SU(2) electrons at fillings 1/5, 3/5 and 5/3 of a Landau level that is 90% n = 1 and 10% n = 0, with softened Coulomb repulsion

Electrons with two degenerate flavours on the infinite plane are confined to a Landau level that is 90% n = 1 and 10% n = 0, with ν particles per flux quantum. Lengths are in magnetic lengths ℓ, and energies in e²/ℓ. The Coulomb law is softened over a length 0.6. The pair potential is v(r) = 1/√(r² + 0.36), with transform v̂(k) = 2π exp(−0.6k)/k. The level's form factor is F = 1 − (9/20)x, with x = k². We bound ε, the least interaction energy per particle less the uniform mean field, over all flavour states, in this projected model.

Bounds are rounded outwards: lower ones and their terms down, and upper ones (the trial states' energies) up. Gaps and percentages come from the printed numbers.

The guiding centres Rⱼ have a structure factor s = ⟨|Σⱼ exp(ik·Rⱼ)|²⟩/N ≥ 0, averaged over angles and without the mean density's peak. Write x = k² and [f] = ∫s f exp(−x/2) dx. A particle has on average aₘ = 2ν − 2(−1)ᵐ + [Lₘ] ≥ 0 partners of relative angular momentum m, with Laguerre's Lₘ(x). Swapping a pair's flavours gives −(−1)ᵐ, so the SU(2) generators' structure factor, also nonnegative, has moments [Lₘ]′ = 3 − (3/2)aₘ for even m and −3 + (1/2)aₘ for odd m. Pairs of holes can't be negative in number either, so aₘ ≥ 12 − 12/ν for odd m and 4 − 4/ν for even m. With U = (1 − (9/20)x)² v̂/(4π), ε = ε₀ + [U]/2, where ε₀ = −½∫U exp(−x/2) dx = −0.292992, rounded down. Since s ≥ 0, any W ≤ U has [W] ≤ [U], and any Y ≥ 0 has [Y] ≥ 0. A certificate is a W whose moment the constraints bound from below. Interval arithmetic proves each inequality for all x > 0.

ν = 1/5.
W = 0.11548L₀ + 0.062585L₁ + 0.051585L₂ + 0.023605L₃ + 0.008545L₄ + 0.002465L₅ = 0.264265 − 0.283075x + 0.19832x²/2 − 0.082435x³/6 + 0.02087x⁴/24 − 0.002465x⁵/120 ≤ U
Y = 0.00002L₀ − 0.00001L₁ + 0.00001L₂ − 0.00001L₃ + 0.00001L₄ − 0.00001L₅ = 0.00001 + 0.00003x − 0.00006x²/2 + 0.00007x³/6 − 0.00004x⁴/24 + 0.00001x⁵/120 ≥ 0

x | 0.5 | 1 | 1.5 | 2.5 | 4 | 5.7 | 9.5 | 13.8
U | 0.2779 | 0.0830 | 0.0207 | 0.0019 | 0.0482 | 0.1224 | 0.2738 | 0.3933
W | 0.1459 | 0.0675 | 0.0206 | −0.0064 | 0.0408 | 0.1224 | 0.2380 | 0.3910
Y | 0.00002 | 0.00002 | 0.00002 | 0.00002 | 0.0001 | 0.0001 | 0.0005 | 0.0066

So [W] − [Y]′ = 0.1737 − 0.52853ν + 0.11551a₀ + 0.06259a₁ + 0.0516a₂ + 0.02361a₃ + 0.00856a₄ + 0.00247a₅, and ε ≥ −0.29300 + 0.03399 = −0.25901.

ν = 3/5.
W = 0.011785L₀ + 0.01231L₂ + 0.00248L₃ = 0.026575 − 0.03206x + 0.01975x²/2 − 0.00248x³/6 ≤ U
Y = 0.00001L₀ ≥ 0

x | 0.5 | 1 | 2.4 | 4 | 7 | 12
U | 0.2779 | 0.0830 | 0.0008 | 0.0482 | 0.1786 | 0.3496
W | 0.0130 | 0.0040 | 0.0008 | 0.0299 | 0.1443 | 0.3496
Y | 0.00001 | 0.00001 | 0.00001 | 0.00001 | 0.00001 | 0.00001

So [W] − [Y]′ = 0.0432 − 0.05315ν + 0.0118a₀ + 0.01231a₂ + 0.00248a₃, and ε ≥ −0.29300 + 0.00565 = −0.28735.

ν = 5/3.
W = 0.01355L₀ + 0.0147L₂ + 0.004L₃ = 0.03225 − 0.0414x + 0.0267x²/2 − 0.004x³/6 ≤ U
Y = 0.0001L₀ ≥ 0

x | 0.5 | 1 | 2.5 | 4 | 9.3 | 15
U | 0.2779 | 0.0830 | 0.0019 | 0.0482 | 0.2669 | 0.4179
W | 0.0148 | 0.0035 | 0.0018 | 0.0376 | 0.2656 | 0.1650
Y | 0.0001 | 0.0001 | 0.0001 | 0.0001 | 0.0001 | 0.0001

So [W] − [Y]′ = 0.00534 + 0.0137(a₀ − 8/5) + 0.0147(a₂ − 8/5) + 0.004(a₃ − 24/5), and ε ≥ −0.29300 + 0.00267 = −0.29033.

Upper bounds come from Hartree–Fock states with full flavours and one partly filled. Uniform occupation f of a flavour gives its particles fε₀.

State | ν = 1/5 | ν = 3/5 | ν = 5/3
uniform occupation | −0.0585 | −0.1757 | −0.2539
stripes | −0.2087 (period 5.5) | −0.2596 (period 4.9) | −0.2813 (period 5)
triangular Wigner crystal | −0.2404 | −0.2651 (of holes) | −0.2844 (of holes)
triangular crystal of 2-particle bubbles | −0.1928 | −0.2646 (of holes) | −0.2826 (of holes)
triangular crystal of 3-particle bubbles | – | −0.2540 (of holes) | −0.2771 (of holes)

Optimized lower bounds follow, first from the pair constraints up to a given m, and last with one group of them left out.

Constraints | ν = 1/5 | ν = 3/5 | ν = 5/3 | Time
s ≥ 0 alone | −0.2930 | −0.2930 | −0.2930 | –
m ≤ 1 | −0.2930 | −0.2930 | −0.2930 | 0.04 s
m ≤ 3 | −0.2674 | −0.2874 | −0.2903 | 0.06 s
m ≤ 5 | −0.2589 | −0.2874 | −0.2903 | 0.08 s
m ≤ 7 | −0.2575 | −0.2873 | −0.2903 | 0.1 s
m ≤ 11 | −0.2575 | −0.2873 | −0.2902 | 0.1 s
m ≤ 15 | −0.2574 | −0.2873 | −0.2902 | 0.2 s
m ≤ 19 | −0.2572 | −0.2873 | −0.2902 | 0.3 s
m ≤ 19 without aₘ ≥ 0 | −0.2930 | −0.2930 | −0.2902 | –
m ≤ 19 without the flavour channel | −0.2572 | −0.2873 | −0.2902 | –
m ≤ 19 without hole pairs | – | – | −0.2930 | –

With gaps relative to the best trial energy:
At ν = 1/5, −0.2572 ≤ ε ≤ −0.2404 (7.0%); at maximal polarization, the pair constraints of the one partly filled flavour give ε ≥ −0.2571.
At ν = 3/5, −0.2873 ≤ ε ≤ −0.2651 (8.4%); at maximal polarization, the pair constraints of the one partly filled flavour give ε ≥ −0.2849.
At ν = 5/3, −0.2902 ≤ ε ≤ −0.2844 (2.0%); at maximal polarization, the pair constraints of the one partly filled flavour give ε ≥ −0.2901.

The first amplitudes at the relaxations' optima are uncertified, and 0 means under 0.0005.

m | 0 | 1 | 2 | 3 | 4 | 5 | 6 | 7
pseudopotential Vₘ | 0.497 | 0.397 | 0.351 | 0.294 | 0.254 | 0.227 | 0.206 | 0.191
ν = 1/5: aₘ with pair constraints | 0 | 0 | 0 | 0 | 0 | 0 | 0 | 0
in the best trial state | 0 | 0.01 | 0 | 0.17 | 0 | 0.71 | 0 | 1.38
ν = 3/5: aₘ with pair constraints | 0 | 1.80 | 0 | 0 | 3.06 | 3.33 | 0 | 0
in the best trial state | 0 | 1.72 | 0 | 2.67 | 0 | 2.74 | 0 | 2.19
ν = 5/3: aₘ with pair constraints | 1.60 | 4.81 | 1.60 | 4.80 | 1.62 | 5.87 | 1.72 | 4.80